The ground-state spin of Fe₈ as a sulfide-bridged doubly bridged double cubane

Sites 1, 2, 4, 6, 7, 8 are Fe³⁺ (s = 5/2); sites 3, 5 are Fe²⁺ (s = 2). H = Σ J Sᵢ·Sⱼ over 14 bonds (model values, cm⁻¹):
J = 200 on 1–2, 1–3, 1–4, 2–3, 2–4, 3–4, 5–6, 5–7, 5–8, 6–7, 6–8, 7–8
J = 100 on 3–6, 4–5
Without diagonalizing, which total spin from 0 to 19 has the least energy E(S)? M is the total Sᶻ.

Bounds are rounded outwards (lower ones down, upper ones up). Differences and the percentage come from the printed bounds.

Lieb–Mattis fails on the loop 1–2–3–1, with its 3 antiferromagnetic bonds. A best collinear state turns 2, 3, 5, 7 down and frustrates 1–4, 2–3, 5–7, 6–8, for an energy −14500 + 2×4500 = −5500 and |M| = 1. Others tie with it at |M| = 0.

S(A) sums the spins on the sites A, and a ⊗ b → c gives the sizes of two spins and of their sum. In a coupled state Sᵢ acts as gᵢS(A) (projection theorem), with g = 1 at first. Joining A to B adds the energy K times the product S(A)·S(B), where K = Σ J gᵢgⱼ over the bonds between them:
  Align S(3,5) to 4: g = 1/2.
  S₁ with S₂, 5/2 ⊗ 5/2 → 1: product (2 − 8.75 − 8.75)/2 = −7.75, K = 200, energy −1550; g scales by 1/2 and 1/2.
  S(1,2) with S₄, 1 ⊗ 5/2 → 3/2: product (3.75 − 2 − 8.75)/2 = −3.5, K = 2×200×(1/2) = 200, energy −700; g scales by (2 − 3.5)/3.75 = −2/5 and 7/5.
  S₇ with S₈, 5/2 ⊗ 5/2 → 0: product (0 − 8.75 − 8.75)/2 = −8.75, K = 200, energy −1750.
  S(1,2,4) with S₆, 3/2 ⊗ 5/2 → 4: product (20 − 3.75 − 8.75)/2 = 3.75, K = 0, energy 0; g scales by (3.75 + 3.75)/20 = 3/8 and 5/8.
  S(1,2,4,6) with S(3,5), 4 ⊗ 4 → 0: product (0 − 20 − 20)/2 = −20, K = 2×200×(−3/40)×(1/2) + 200×(1/2)×(21/40) + 100×(1/2)×(21/40) + 100×(1/2)×(5/8) + 200×(1/2)×(5/8) = 157.5, energy −3150.
So min E ≤ −1550 − 700 − 1750 − 3150 = −7150, with S = 0. A matrix-product state certifies E(0) ≤ −7204.1. Any sector with a lower bound above that is out.

Split H − 300M into solvable pieces, whose minima add up to a lower bound. M′ is a piece's own M:
  100 S₃·S₆ is least at 2 ⊗ 5/2 → 1/2: 100×(−7) = −700; likewise S₄·S₅
  100 S(1,2,3,4)² − 300M′ is least at spin 1/2: 100×0.75 − 300×(1/2) = −75; likewise S(5,6,7,8)²
The pieces' fields total 300 on every site. Subtract the squares' s(s+1) terms, 6450. The sum is −2×700 − 2×75 − 6450 = −8000, so at M = S, E(S) ≥ −8000 + 300S. That reaches −7204.1 at S ≈ 2.65, and excludes S ≥ 3.

A moment bound minimizes ⟨H⟩ requiring only ⟨O†O⟩ ≥ 0 for spin polynomials O of a given degree (at degree 3, scalars and vectors on connected sites), and that S² acts as S(S+1) in the moments used. Optimality adds two facts about a sector's lowest state: ⟨[H, Sᵢ·Sⱼ×Sₖ]⟩ = 0, and ⟨[O, [H, O]]⟩ ≥ 0 for O = Σ c Sᵢ·Sⱼ. Certified bounds on E(S) (costs are for S = 0), with a dash where one wasn't run:
S | multiplets | degree 1 (10 moments, <0.1 s) ≥ | degree 2 (109, <0.1 s) ≥ | + optimality (109, 0.1 s) ≥ | + degree 3 (496, 2 s) ≥ | trial ≤
0 | 2085 | −7899.2 | −7271.6 | −7266.6 | −7257.6 | −7204.1
1 | 6005 | −7799.2 | −7171.9 | −7166.3 | −7148.5 | −7146.5
2 | 9225 | −7599.2 | −6968.5 | – | – | –
The spins not listed are already excluded.

Degree 1 removes none; degree 2 removes S = 1 and 2. E(0) is enclosed to 53.5 cm⁻¹ (0.74% of 7204.1). So the ground state has S = 0. The lowest level of another spin lies between −7148.5 + 7204.1 = 55.6 and −7146.5 + 7257.6 = 111.1 cm⁻¹ higher.

Uncertified, symmetrized ⟨Sᵢ·Sⱼ⟩ at S = 0 in the last relaxation (trial state in brackets), for one bond of each symmetry class: −8.37 (−7.75) on 1–2, 0.48 (0.23) on 1–3, −0.87 (−1.12) on 1–4, −6.28 (−5.73) on 3–4, −5.43 (−5.48) on 3–6.